Three Coulomb attractions of strengths 1, 6 and 2 between masses 1, 3 and ∞

In the 3D continuum (ħ = 1), three particles with masses 1, 3 and ∞ have
H = p₁²/2 + p₂²/6 − 1/r₁₂ − 6/r₁₃ − 2/r₂₃.
E is the bottom of the spectrum, with particle 3 fixed.

Final and intermediate bounds are rounded outwards (lower ones down, upper ones up), with their coefficients rounded in the safe direction. Gaps come from the printed bounds.

1. Pairs. If the momentum k is conjugate to a separation r, then ak² − g/r is a hydrogen atom, so at least −g²/(4a). A sum of such terms is at least the sum of their minima. If each particle splits its kinetic energy equally among its pairs, they get a = 1/3, 1/4, 1/12, and E ≥ −(1/(1/3) + 36/(1/4) + 4/(1/12))/4 = −48.75.

2. Better shares. Each of these momenta is conjugate to its pair's separation, and is squared using p₃ as a name for −p₁ − p₂:
k₁₂ = 0.54p₁ − 0.46p₂, k₁₂² = 0.54p₁² + 0.46p₂² − 0.2484p₃²
k₁₃ = 0.96p₁ − p₃/25, k₁₃² = 0.96p₁² − 0.0384p₂² + p₃²/25
k₂₃ = 0.95p₂ − p₃/20, k₂₃² = −0.0475p₁² + 0.95p₂² + p₃²/20
The kinetic energy is at least 0.106k₁₂² + 0.468k₁₃² + 0.143k₂₃², term by term:
p₁²: 0.54·0.106 + 0.96·0.468 − 0.0475·0.143 ≤ 1/2
p₂²: 0.46·0.106 − 0.0384·0.468 + 0.95·0.143 ≤ 1/6
p₃²: −0.2484·0.106 + 0.04·0.468 + 0.05·0.143 ≤ 0
So E ≥ −(1/0.106 + 36/0.468 + 4/0.143)/4 ≥ −28.59.

3. Local energy. The positive ψ = exp(−3r₁₂/4 − 6r₁₃ − 6r₂₃) cancels every 1/r, and by Barta's inequality E is at least the least value of
Hψ/ψ = −3/8 − 18 − 6 − (9/2)·cos θ₁ − (3/2)·cos θ₂,
where θᵢ is the triangle's angle at i. The cosine terms are largest on a line with particle 3 in the middle, where they give 9/2 + 3/2 = 6. So E ≥ −30.38.

4. A trial state. Any state's mean energy bounds E from above. Put r₁₂ = x + y, r₁₃ = x + z, r₂₃ = y + z, with volume r₁₂r₁₃r₂₃ dx dy dz. For the weight exp(−αx − βy − γz), let Π = αβγ. In units of 1/Π³, the overlap (the integral of 1) is 2(α + β + γ)(αβ + αγ + βγ) − 4Π, and the integral of 1/r₁₂ is 2α²β² + (α + β + γ)Π. By parts, ψ = e^(−F) has ⟨p²⟩ = ⟨∇²F⟩/2. Take ψ = exp(−r₁₂/2 − 9r₁₃/2 − 5r₂₃).
ψ² has (α, β, γ) = (10, 11, 19), Π = 2090 and overlap 2·40·509 − 4·2090 = 32360. 1/r₁₂ gives 2·110² + 83600 = 107800, 1/r₁₃ gives 2·190² + 83600 = 155800 and 1/r₂₃ gives 2·209² + 83600 = 170962.
Then p₁² gives (1/2)·107800 + (9/2)·155800 = 755000 and p₂² gives (1/2)·107800 + 5·170962 = 908710. The kinetic energy is (1/2)·755000 + (1/6)·908710 = 1586855/3 and the net attraction is 107800 + 6·155800 + 2·170962 = 1384524.
Multiplying the exponents by λ gives ⟨H⟩ ≤ 16.346λ² − 42.785λ. At λ ≈ 1.309, E ≤ −42.785²/(4·16.346) ≤ −27.99.

Result: −28.59 ≤ E ≤ −27.99. Relative to the trial state's total binding, 27.99, the gaps are 74.2% (equal shares), 2.1% (tuned shares) and 8.5% (local energy). A large basis gives −28.04 (uncertified), 0.55 above the lower bound and 0.05 below the upper.

Since ⟨k²⟩ ≥ ⟨1/r⟩², step 2 also shows that the true ground state has Σ a(⟨1/r⟩ − g/(2a))² ≤ 28.59 − 27.99 = 0.6. Hence
⟨1/r₁₂⟩ lies within √(0.6/0.106) of 1/(2·0.106), so between 2.33 and 7.10; the trial state has 4.36.
⟨1/r₁₃⟩ lies within √(0.6/0.468) of 6/(2·0.468), so between 5.27 and 7.55; the trial state has 6.30.
⟨1/r₂₃⟩ lies within √(0.6/0.143) of 2/(2·0.143), so between 4.94 and 9.05; the trial state has 6.92.

Second case. Three particles with masses 1, 3 and ∞ have
H = p₁²/2 + p₂²/6 − 1/r₁₂ − 6/r₁₃ − 3/r₂₃.

1. Pairs. If each particle splits its kinetic energy equally among its pairs, they get a = 1/3, 1/4, 1/12, and E ≥ −(1/(1/3) + 36/(1/4) + 9/(1/12))/4 = −63.75.

2. Better shares. Each of these momenta is conjugate to its pair's separation, and is squared using p₃ as a name for −p₁ − p₂:
k₁₂ = 2p₁/3 − p₂/3, k₁₂² = 2p₁²/3 + p₂²/3 − 2p₃²/9
k₁₃ = 0.97p₁ − 0.03p₃, k₁₃² = 0.97p₁² − 0.0291p₂² + 0.03p₃²
k₂₃ = 0.96p₂ − p₃/25, k₂₃² = −0.0384p₁² + 0.96p₂² + p₃²/25
The kinetic energy is at least 0.0903k₁₂² + 0.459k₁₃² + 0.156k₂₃², term by term:
p₁²: (2/3)·0.0903 + 0.97·0.459 − 0.0384·0.156 ≤ 1/2
p₂²: (1/3)·0.0903 − 0.0291·0.459 + 0.96·0.156 ≤ 1/6
p₃²: −(2/9)·0.0903 + 0.03·0.459 + 0.04·0.156 ≤ 0
So E ≥ −(1/0.0903 + 36/0.459 + 9/0.156)/4 ≥ −36.80.

3. Local energy. The positive ψ = exp(−3r₁₂/4 − 6r₁₃ − 9r₂₃) cancels every 1/r, and by Barta's inequality E is at least the least value of
Hψ/ψ = −3/8 − 18 − 27/2 − (9/2)·cos θ₁ − (9/4)·cos θ₂,
where θᵢ is the triangle's angle at i. The cosine terms are largest on a line with particle 3 in the middle, where they give 9/2 + 9/4 = 27/4. So E ≥ −38.63.

4. A trial state. Take ψ = exp(−r₁₂/2 − 9r₁₃/2 − 7r₂₃).
ψ² has (α, β, γ) = (10, 15, 23), Π = 3450 and overlap 2·48·725 − 4·3450 = 55800. 1/r₁₂ gives 2·150² + 165600 = 210600, 1/r₁₃ gives 2·230² + 165600 = 271400 and 1/r₂₃ gives 2·345² + 165600 = 403650.
Then p₁² gives (1/2)·210600 + (9/2)·271400 = 1326600 and p₂² gives (1/2)·210600 + 7·403650 = 2930850. The kinetic energy is (1/2)·1326600 + (1/6)·2930850 = 1151775 and the net attraction is 210600 + 6·271400 + 3·403650 = 3049950.
Multiplying the exponents by λ gives ⟨H⟩ ≤ 20.642λ² − 54.658λ. At λ ≈ 1.324, E ≤ −54.658²/(4·20.642) ≤ −36.18.

Result: −36.80 ≤ E ≤ −36.18. Relative to the trial state's total binding, 36.18, the gaps are 76.2% (equal shares), 1.7% (tuned shares) and 6.8% (local energy). A large basis gives −36.21 (uncertified).

Since ⟨k²⟩ ≥ ⟨1/r⟩², step 2 also shows that the true ground state has Σ a(⟨1/r⟩ − g/(2a))² ≤ 36.80 − 36.18 = 0.62. Hence
⟨1/r₁₂⟩ lies within √(0.62/0.0903) of 1/(2·0.0903), so between 2.91 and 8.16; the trial state has 5.00.
⟨1/r₁₃⟩ lies within √(0.62/0.459) of 6/(2·0.459), so between 5.37 and 7.70; the trial state has 6.44.
⟨1/r₂₃⟩ lies within √(0.62/0.156) of 3/(2·0.156), so between 7.62 and 11.61; the trial state has 9.58.

Third case. Three particles with masses 1, 3 and ∞ have
H = p₁²/2 + p₂²/6 − 2/r₁₂ − 3/r₁₃ − 1/r₂₃.

1. Pairs. If each particle splits its kinetic energy equally among its pairs, they get a = 1/3, 1/4, 1/12, and E ≥ −(4/(1/3) + 9/(1/4) + 1/(1/12))/4 = −15.

2. Better shares. Each of these momenta is conjugate to its pair's separation, and is squared using p₃ as a name for −p₁ − p₂:
k₁₂ = 0.6p₁ − 0.4p₂, k₁₂² = 0.6p₁² + 0.4p₂² − 0.24p₃²
k₁₃ = 7p₁/8 − p₃/8, k₁₃² = 7p₁²/8 − 7p₂²/64 + p₃²/8
k₂₃ = 0.8p₂ − p₃/5, k₂₃² = −0.16p₁² + 0.8p₂² + p₃²/5
The kinetic energy is at least 0.297k₁₂² + 0.388k₁₃² + 0.112k₂₃², term by term:
p₁²: 0.6·0.297 + (7/8)·0.388 − 0.16·0.112 ≤ 1/2
p₂²: 0.4·0.297 − (7/64)·0.388 + 0.8·0.112 ≤ 1/6
p₃²: −0.24·0.297 + (1/8)·0.388 + 0.2·0.112 ≤ 0
So E ≥ −(4/0.297 + 9/0.388 + 1/0.112)/4 ≥ −11.399.

3. Local energy. The positive ψ = exp(−3r₁₂/2 − 3r₁₃ − 3r₂₃) cancels every 1/r, and by Barta's inequality E is at least the least value of
Hψ/ψ = −3/2 − 9/2 − 3/2 − (9/2)·cos θ₁ − (3/2)·cos θ₂,
where θᵢ is the triangle's angle at i. The cosine terms are largest on a line with particle 3 in the middle, where they give 9/2 + 3/2 = 6. So E ≥ −13.5.

4. A trial state. Take ψ = exp(−r₁₂/2 − 3r₁₃/2 − 2r₂₃).
ψ² has (α, β, γ) = (4, 5, 7), Π = 140 and overlap 2·16·83 − 4·140 = 2096. 1/r₁₂ gives 2·20² + 2240 = 3040, 1/r₁₃ gives 2·28² + 2240 = 3808 and 1/r₂₃ gives 2·35² + 2240 = 4690.
Then p₁² gives (1/2)·3040 + (3/2)·3808 = 7232 and p₂² gives (1/2)·3040 + 2·4690 = 10900. The kinetic energy is (1/2)·7232 + (1/6)·10900 = 16298/3 and the net attraction is 2·3040 + 3·3808 + 4690 = 22194.
Multiplying the exponents by λ gives ⟨H⟩ ≤ 2.59193λ² − 10.5887λ. At λ ≈ 2.043, E ≤ −10.5887²/(4·2.59193) ≤ −10.814.

Result: −11.399 ≤ E ≤ −10.814. Relative to the trial state's total binding, 10.814, the gaps are 38.7% (equal shares), 5.4% (tuned shares) and 24.8% (local energy). A large basis gives −10.881 (uncertified).

Since ⟨k²⟩ ≥ ⟨1/r⟩², step 2 also shows that the true ground state has Σ a(⟨1/r⟩ − g/(2a))² ≤ 11.399 − 10.814 = 0.585. Hence
⟨1/r₁₂⟩ lies within √(0.585/0.297) of 2/(2·0.297), so between 1.96 and 4.78; the trial state has 2.96.
⟨1/r₁₃⟩ lies within √(0.585/0.388) of 3/(2·0.388), so between 2.63 and 5.10; the trial state has 3.71.
⟨1/r₂₃⟩ lies within √(0.585/0.112) of 1/(2·0.112), so between 2.17 and 6.75; the trial state has 4.57.